Error bounds on the double occupancy of C2 in pyridine-2-thione

Pyridine-2-thione, C₅H₅NS, is the planar ring NH–C(S)–CH–CH–CH–CH, numbered 1 to 6 in that order, with S7 on C2. The ring atoms lie on a circle in the yz plane, with z pointing from its centre to N1 and numbers increasing from +z towards +y, and outside bonds are radial. It has N1–C2 = 1.38, C2–C3 = 1.44, C3–C4 = 1.37, C4–C5 = 1.43, C5–C6 = 1.37, C6–N1 = 1.36, C2–S7 = 1.68, N–H = 1.01 and C–H = 1.09 Å. Ĥ is the Coulomb Hamiltonian of 8 π electrons (50 more are frozen) in 7 orbitals: π₁² π₂² π₃² π₄² of Hartree–Fock (RHF) in cc-pVDZ, and the 3 virtual π combinations closest to the STO-3G space. Its rounded integrals define a finite-basis problem, not the continuum one. Energies are in mEh, with totals counted from E(RHF) = −644.241 Eh. The Fock levels are π₁ −603 (49% on N1), π₂ −434 (36% on C4), π₃ −408 (24% on C2), π₄ −279 (57% on S7), π₅ 156 (32% on C4), π₆ 214 and π₇ 401 (24% on C4). Percentages are uncertified weights of orbitals on atoms and, below, of vectors in excitations i → a of the RHF determinant (only the largest are listed).

ψ is the lowest of 490 ¹A′ states (in Cs), and A is the double occupancy of C2, n↑n↓ in its atomic π orbital. Operators are projected on these states. Atomic orbitals are the valence STO-3G functions, projected on the active orbitals and Löwdin-orthogonalized. Enclose ⟨A⟩ in ψ from the means E, a and standard deviations σ, Δ of Ĥ, A in trial states φ: configuration interaction truncated by excitation rank. A sharp floor under the second level may be used. Bounds are rounded outwards. Widths are taken from the printed bounds; other table entries, intermediate steps and diagnostics use unrounded values.

As an exception, ratios quoted in the text come from the printed numbers. Bounds on sin θ are rounded up, and the worst-case cos θ down.

On the ¹A′ states, verified factorizations give A₋ = 0 ≤ A ≤ A₊ = 1. The determinant's Δ² = 0.372² is 15% π₃ → π₆, 11% π₃ → π₅ and 9.7% π₁ → π₆, and its σ² = 224² is 8.2% π₂² → π₅², 7.1% π₃² → π₆² and 6.9% π₂ π₃ → π₅ π₆. The second ¹A′ level (75% π₄ → π₅), rounded down, is β = 153. A verified Cholesky factorization of Ĥ − β plus a rank-one term proves that only ψ lies below it (this step needs the whole matrix, and is not timed below).

Write ψ = φ cos θ + χ sin θ, with χ ⊥ φ. Any admixture of levels above β adds to the spread of φ's energy, so (Temple, Eckart) tan θ ≤ σ/(β − E), which for CISD is 69.23/(153 + 58.4): at worst, sin θ = 0.312 and cos θ = 0.9500. If B ⪰ 0 has mean b in φ, Cauchy–Schwarz gives ⟨B⟩ ≥ ⟨ψ|B|φ⟩²/b ≥ (b cos θ − Δ sin θ)²/b for a positive bracket (Weinhold). Here a = 0.143 and Δ = 0.3501. For B = A the bracket is 0.143×0.9500 − 0.3501×0.312 = 0.027, which adds next to nothing to A₋. For B = 1 − A the bracket is 0.857×0.9500 − 0.3501×0.312 = 0.705, so ⟨A⟩ ≤ 1 − 0.705²/0.857 ≈ 0.5.

The same steps for each trial state, with the milliseconds taken to find it, give:
φ | dimension | ms | E | σ | a | Δ | sin θ ≤ | lower | upper
RHF | 1 | <0.1 | 0.0 | 224 | 0.166 | 0.372 | 0.826 | A₋ | 0.97
CISD | 91 | 0.4 | −58.4 | 69.2 | 0.143 | 0.350 | 0.312 | A₋ | 0.42
CISDT | 255 | 2 | −59.4 | 61.8 | 0.144 | 0.351 | 0.280 | 0.01 | 0.39
CISDTQ | 420 | 5 | −61.8 | 9.33 | 0.142 | 0.349 | 0.0434 | 0.113 | 0.174
CISDTQ5 | 480 | 7 | −61.8 | 7.35 | 0.142 | 0.349 | 0.0343 | 0.119 | 0.167

The width at CISDTQ5 is 2.0 times 0.0241, the distance from RHF's 0.1662 to the uncertified true 0.1421.

Diagonalization (uncertified) gives E₀ = −61.79 and ⟨A⟩ = 0.1421, and locates the slack. For some of the trial states, the table compares the bound on sin θ that an exact E₀ would allow with the true value, and then shows what the error χ is made of and how much it changes ⟨A⟩:
φ | E − E₀ | Eckart's √((E − E₀)/(β − E₀)) | true sin θ | χ | unsigned cosine of χ and (A − a)φ | linear term, sin 2θ ⟨χ, Aφ⟩ | ⟨A⟩ − a
CISD | 3.4 | 0.13 | 0.053 | 55% quadruples | 0.029 | −0.0011 | −0.00086
CISDT | 2.4 | 0.11 | 0.041 | 89% quadruples | 0.074 | −0.0022 | −0.0020
CISDTQ | 0.037 | 0.014 | 0.0040 | 49% 6-fold excitations | 0.0073 | −2.0×10⁻⁵ | −1.7×10⁻⁵
CISDTQ5 | 0.021 | 0.0099 | 0.0028 | 98% 6-fold excitations | 0.017 | −3.4×10⁻⁵ | −3.1×10⁻⁵

At CISDT, the bound on sin θ is 6.8 times the truth: it allows for an error only 215 above E₀, while the root-mean-square excitation is 1490. For CISDT, (A − a)φ is 49% singles and χ mainly quadruples, and taking the two as parallel overstates the linear term 14-fold.

With CISDTQ5's sin θ ≤ 0.0343, the same quantity at some other places is bounded too:
place | range | RHF | a | Δ | lower | upper
N1 | [0, 1] | 0.628 | 0.583 | 0.493 | 0.549 | 0.617
C3 | [0, 1] | 0.276 | 0.192 | 0.394 | 0.166 | 0.221
C4 | [0, 1] | 0.194 | 0.144 | 0.351 | 0.120 | 0.169
C5 | [0, 1] | 0.31 | 0.229 | 0.420 | 0.201 | 0.259
C6 | [0, 1] | 0.213 | 0.166 | 0.372 | 0.141 | 0.193
S7 | [0, 1] | 0.666 | 0.604 | 0.489 | 0.570 | 0.638

This proves the order {C2, C4, C6, C3, C5} < {N1, S7}.